Stark shift of bromoethylene at 3 kV/cm

Treat bromoethylene (SMILES C=CBr) as a rigid rotor with principal axes a, b and c, ignoring nuclear spin. Its calculated dipole (B3LYP/def2-SVPD) is 1.43 D along the a axis and 0.29 D along the b axis. With no angular momentum about the field, a state is a function of the field's direction n = (x, y, z) in the frame (a, b, c). In GHz, with its rounded rotational constants, a coupling of 0.5034 per D·kV/cm and L = −i n×∇ on the unit sphere,

H = 55 L_x² + 4.09 L_y² + 3.8 L_z² − 2.16x − 0.44y.

Bound its lowest eigenvalue E, and how well 3 kV/cm orients the dipole. All claims are about this model, not about experiment.

Bounds, including derived ones and any figure marked "at least", are rounded outwards (lower ones down, upper ones up), and the field term's minimum is rounded down. Gaps and percentages come from the printed bounds.

The field term alone gives E ≥ −2.20436. To use the kinetic energy, take Barta's bound E ≥ min Hψ/ψ with ψ = exp(k·n). The linear part of this local energy is (7.89k_x − 2.16)x + (58.8k_y − 0.44)y, when k_z = 0, and the rest is −55(n×k)_x² − 4.09(n×k)_y² − 3.8(n×k)_z². Cancelling the linear part, with k ≈ (0.274, 0.00748, 0), proves E ≥ −0.310. The better choice k = (0.26, 0.0074, 0) has

Hψ/ψ ≈ −0.1086x − 0.00488y − 0.00021x² + 0.01462xy − 0.25688y² − 0.2795z².

Add 0.2795(x² + y² + z² − 1), which is zero, and complete the squares:

0.2793(x + 0.02618y − 0.1944)² + 0.02243(y − 0.04541)² + 4.2×10⁻⁶ z² − 0.2901.

Done in exact fractions, this gives E ≥ −0.2902.

From above, k = (0.27, 0.007, 0) has |⟨n⟩| = coth 2|k| − 1/(2|k|) = 0.1766523, with |k| = 0.2700907, and energy (0.1766523/0.2700907)(3.945·0.27² + 29.4·0.007² − 2.16·0.27 − 0.44·0.007). Hence E ≤ −0.19441.

For a convergent ladder, keep the spherical harmonics up to J, and within the rest replace the field term by its minimum, about −2.20436. That lowers H and leaves only shell J + 1 coupled; higher shells lie above 3.8(J + 2)(J + 3) − 2.20436. At J = 0 the coupled levels solve E = −2.16²/[3(5.686 − E)] − 0.44²/[3(56.596 − E)], the rest of shell 1 lies at 56.886, and the bound is the least of all these.

J | lower | Ritz (upper) | gap/|E| | time
0 | −0.27 | 0 | 139% | 5 ms
1 | −0.1949 | −0.1934 | 0.77% | 6 ms
2 | −0.1947159 | −0.1947145 | 0.00072% | 6 ms
3 | −0.19471582 | −0.19471581 | 5.1×10⁻⁶% | 8 ms

So the exponentials miss E by 49% from below and 0.16% from above, and the ladder passes them at J = 0 and J = 2. Second-order perturbation theory, −(2.16²/7.89 + 0.44²/58.8)/3 = −0.19821, is too low by at least 0.0034. Harmonic libration about the field, with quanta 4.093 and 5.194, gives half their sum less 2.20436, or 2.4391, too high by at least 2.6. Taken alone, the dipole along a gives [−0.19364, −0.19363] and the dipole along b gives [−0.0010975, −0.0010974]; their sum is too low by at least 1.1×10⁻⁵.

E is concave in the field, and its slope against the relative field is −√(2.16² + 0.44²)⟨cos⟩, for the angle between dipole and field. At 2.97 and 3.03 kV/cm it is at least −0.190907 and −0.198561, against at most −0.194715 midway. So (−0.190907 + 0.194715)/0.01 ≤ √(2.16² + 0.44²)⟨cos⟩ ≤ (−0.194715 + 0.198561)/0.01, and for bromoethylene ⟨cos⟩ lies in [0.1727, 0.1745]. The last Ritz state has ⟨n⟩ = (0.176, 0.005, 0), uncertified, for a dipole along (0.98, 0.2, 0). The next eigenvalue of this H, 7.89 above E without a field, lies in [8.004096, 8.004097] by the last row's matrices, which is 8.19881 to 8.19882 above it.

Gaps and ratios use the printed bounds unless stated. Intermediate decimals and uncertified values are each rounded from full precision, but the libration estimate uses the printed ones. The comparisons with E use the table's best bounds, which are tighter than the worked exponentials'.